Two electrons in a box, in one dimension

Two electrons (ħ = m = 1) move in the continuum between hard walls at x = ±3. They have the softened Coulomb repulsion w(r) = 1/√(r² + 1). E is the lowest singlet, and E′ the lowest triplet.

Bounds, including those on w, one-electron levels and Onsager's cost, are rounded outwards (lower ones down, upper ones up). Gaps and the percentage recovered come from the printed numbers.

The lowest one-electron levels are:
orbital | free wavenumber | energy | certified at least
1 | (1/6)π | 0.137 | 0.137
2 | (1/3)π | 0.548 | 0.548
3 | (1/2)π | 1.234 | 1.233
Dropping w gives E ≥ 2 × 0.137 = 0.274, and w ≥ w(6) ≥ 0.164 raises that to 0.438.

Onsager: w is positive definite, so the two electrons with countercharges 0.9 and 0.9 at −1 and 1 have energy ≥ 0, self-terms included. In place of their repulsion, v gains 0.9w(|x + 1|) + 0.9w(|x − 1|), at a cost of ½(2 + 0.9² + 0.9²)w(0) + 0.81w(2) ≤ 2.173. The new levels give E ≥ 2 × 1.346 − 2.173 = 0.519, recovering 39% of w's effect (about 0.625).

A preliminary trial state gives E ≤ 0.9. Bazley's inequality w ≥ P[P(w + c)⁻¹P]⁻¹P − c holds for any projection P and shift c > 0. If P keeps the orbital products with energy under the cutoff 0.9 + c, all others stay at or above 0.9, and a finite matrix gives the bound. For the orbitals (1,1) alone, ⟨w⟩ ≈ 0.678 would become 1/0.7462 − 0.7 ≈ 0.640 at c = 0.7. The cutoff 1.6 keeps (1,1), (1,2), (1,3) and (2,2), where 1/(w + 0.7) ≈ [[0.746, 0, 0.074, −0.094], [0, 0.704, 0, 0], [0.074, 0, 0.766, −0.111], [−0.094, 0, −0.111, 0.814]]. From unrounded entries and orbital energies, H becomes [[0.943, 0, −0.111, 0.143], [0, 1.405, 0, 0], [−0.111, 0, 2.011, 0.169], [0.143, 0, 0.169, 1.664]], which gives 0.897. The final trial state's main configurations in the first eight orbitals have these uncertified weights.
orbitals | energy | in that matrix's lowest state | in the final trial state
(1,1) | 2 × 0.137 = 0.274 | 0.9396 | 0.9361
(2,2) | 2 × 0.548 = 1.096 | 0.0438 | 0.0460
(1,3) | 0.137 + 1.233 = 1.370 | 0.0165 | 0.0172
(3,3) | 2 × 1.233 = 2.466 | left out | 0.0005
all others | – | 0.0001 | 0.0002

Rayleigh–Ritz gives upper bounds, and gaps are relative to w's effect, 0.625.
c | cutoff | states | lower | upper | gap | time
0.7 | 1.6 | 4 | 0.8976 | 0.9007 | 0.50% | 20 ms
3 | 3.9 | 10 | 0.89908 | 0.89933 | 0.040% | 20 ms
10 | 10.9 | 29 | 0.8991408 | 0.8991434 | 0.00042% | 20 ms
So 0.8991408 ≤ E ≤ 0.8991434. The trial state has ⟨w⟩ ≈ 0.567 and largest natural occupations 1.906, 0.092, 0.002, under 0.001.

The same method encloses the other state.
state | bound without w | main orbitals and weight | lower | upper | minus E
lowest triplet | 0.685 | (1,2), 99% | 1.1074995 | 1.1075033 | [0.2083561, 0.2083625]

Other repulsions give:
w | E | E′ − E
0.1/√(r² + 1) | [0.34152, 0.34153] | [0.38754, 0.38756]
0.25/√(r² + 1) | [0.44071, 0.44072] | [0.35324, 0.35326]
0.5/√(r² + 1) | [0.60073, 0.60074] | [0.29971, 0.29973]
1.5/√(r² + 1) | [1.16753, 1.16754] | [0.13961, 0.13963]